Band minimum with Raman-type spin–orbit coupling, in an oblique lattice with plane group p1

A spin-½ particle in the infinite plane has H = p² + 0.6 p₁σy + 0.05 σz + V, where p₁ and p₂ are the components of −i∇ along ∇x and across it (on the side of ∇y), and

V = −0.3 C₁ + 0.2 C₂ + 0.2 C₃
C₁ = sin x
C₂ = sin y
C₃ = sin(x + y)

The coordinates are the phases bᵢ·r of the cell's reciprocal basis, so ∇² = ∂x² + 0.5∂x∂y + 2∂y², with energies in units of ħ²b₁²/2m. Reciprocal vectors G = (h, j) have integer entries, and |G|² = h² + 0.5hj + 2j². Bound its least energy E₁ over all Bloch vectors. Γ is the point k = 0.

Bounds are rounded outwards (lower ones down, upper ones up), and squared distances are rounded up. Percentages come from the printed numbers.

Term by term V ≥ −(0.3×1 + 0.2×1 + 0.2×1) = −0.7, and subdividing the cell proves V ≥ v = −0.61. First bound E₀, the least energy of p² + V, whose eigenfunction is positive and so fully symmetric.

function | t = p² | mean square
f₁ = 1 | 0 | 1
f₂ = sin x | 1 | 1/2
f₃ = cos y | 2 | 1/2
f₄ = sin y | 2 | 1/2
f₅ = cos(x − y) | 2.5 | 1/2
f₆ = cos(x + y) | 3.5 | 1/2
f₇ = sin(x + y) | 3.5 | 1/2
f₈ = cos 2x | 4 | 1/2
f₉ = cos(2x + y) | 7 | 1/2

C₁f₁ = f₂
C₂f₁ = f₄
C₃f₁ = f₇
Vf₁ = −0.3 f₂ + 0.2 f₄ + 0.2 f₇
C₁f₂ = (1/2) f₁ − (1/2) f₈
C₂f₂ = (1/2) f₅ − (1/2) f₆
C₃f₂ = (1/2) f₃ − (1/2) f₉
Vf₂ = −0.15 f₁ + 0.1 f₃ + 0.1 f₅ − 0.1 f₆ + 0.15 f₈ − 0.1 f₉

Orthogonal to f₁ and f₂, p² + V ≥ t + v ≥ 1 − 0.61 = 0.39. So E = −0.064 is a lower bound if the Schur complement of p² + V − E on f₁ and f₂ is nonnegative. Each other function lowers that by at most the product of its couplings over t + v − E, which leaves [[a, b], [b, c]], with
a = 0.064 − 0.02/1.454 − 0.02/2.954 ≥ 0.0434
c = 0.532 − 0.005/1.454 − 0.005/1.954 − 0.005/2.954 − 0.01125/3.454 − 0.005/6.454 ≥ 0.5202
b = −0.15
As a > 0 and ac ≥ b², E₀ ≥ −0.064. From above, f₁ + u f₂ has energy (−0.3 u + 0.5 u²)/(1 + 0.5 u²), and u = 0.29 gives E₀ ≤ −0.043. More functions give −0.0593 ≤ E₀ ≤ −0.0592.

Without V the least energy is min [p² − √(0.36 p² + 0.0025)] = −349/3600, so E₁ ≥ −0.707. Multiplying the minimizing spinor plane wave by that eigenfunction gives E₁ ≤ E₀ − 349/3600 ≤ −0.156. Completing squares, H = (p₁ + 0.3σy)² + p₂² − 0.09 + 0.05σz + V. A gauge field, even a matrix one, can't bring the kinetic energy below that of the spinor's modulus, so this diamagnetic inequality gives E₁ ≥ E₀ − 0.09 − 0.05 ≥ −0.200. Or give a share s of p² to the spin terms and the rest to V, and add the two parts' least energies. These rows include the best of s = 0.1, 0.2, …, 0.9:

s | spin part ≥ | lattice part ≥ | E₁ ≥
0.4 | −0.228 | −0.096 | −0.324
0.6 | −0.155 | −0.135 | −0.290
0.8 | −0.119 | −0.220 | −0.339

The zone is a polygon with corners (19/31, −14/31), (12/31, 14/31), (12/31, −17/31), (−12/31, 17/31), (−12/31, −14/31) and (−19/31, 14/31). Keep 78 spinor waves, and use H ≥ p² − 0.6 |p| − 0.66 on the rest, with |p| ≥ |G| − max |k|, in a Schur complement at energy 0.7, to get a lower matrix. Cut the domain into cells, and let μ be the lower matrix's least eigenvalue at k, which is at most the lowest band there. For any point c, μ − |k − c|² is concave in k, so its least value at the corners bounds the whole cell. With rounded entries, eight triangles give E₁ ≥ −0.222:

corners | μ there | c | squared distance to c | least difference
(0, 0), (−12/31, −14/31), (−19/31, 14/31) | −0.127, 0.214, 0.214 | (−0.3, 0) | 0.090, 0.436, 0.436 | −0.222
(0, 0), (−12/31, 17/31), (−19/31, 14/31) | −0.127, 0.214, 0.214 | (−0.12, 0.12) | 0.036, 0.382, 0.382 | −0.168
(7/62, 3/62), (−12/31, 17/31), (0, 0) | −0.139, 0.214, −0.127 | (−0.02, 0.15) | 0.032, 0.380, 0.044 | −0.171
(7/62, 3/62), (12/31, 14/31), (−12/31, 17/31) | −0.139, 0.214, 0.214 | (0, 0.16) | 0.032, 0.377, 0.377 | −0.171
(19/31, −14/31), (−12/31, −14/31), (0, 0) | 0.214, 0.214, −0.127 | (0.04, −0.17) | 0.407, 0.402, 0.056 | −0.193
(19/31, −14/31), (7/62, 3/62), (0, 0) | 0.214, −0.139, −0.127 | (0.2, −0.07) | 0.383, 0.031, 0.043 | −0.170
(19/31, −14/31), (12/31, −17/31), (−12/31, −14/31) | 0.214, 0.214, 0.214 | (0.11, −0.45) | 0.253, 0.083, 0.248 | −0.039
(19/31, −14/31), (12/31, 14/31), (7/62, 3/62) | 0.214, 0.214, −0.139 | (0.36, 0) | 0.415, 0.415, 0.060 | −0.201

Ritz's value at about (−0.291, 0), found by the bisection below, gives E₁ ≤ −0.159841. The slack is the distance to the best upper bound, as a share of E₀ − E₁ ≈ 0.101. Now bisect the worst cell repeatedly, each half keeping its parent's bound if that is better. Here the corner values and distances aren't rounded.

method | E₁ ≥ | slack | time
diamagnetic | −0.200 | 40% | –
sharing, s = 0.6 | −0.290 | 129% | –
four triangles | −0.431 | 268% | 29 ms
eight triangles | −0.219 | 59% | 73 ms
30 triangles | −0.1662 | 6.3% | 0.3 s
120 triangles | −0.159842 | 0.00099% | 1.4 s

So −0.159842 ≤ E₁ ≤ −0.159841. At Γ the band is at least −0.127, so the minimum isn't there. The spin terms gain between 1.03 and 1.04 times what they do without V. At other couplings:

spin–orbit terms times | E₀ − E₁ | without V | a near-best k
0.5 | [0.053, 0.054] | 0.050 | (0, 0)
1 | [0.100, 0.101] | 0.097 | (−0.29, 0)
1.5 | [0.218, 0.219] | 0.206 | (−0.50, 0)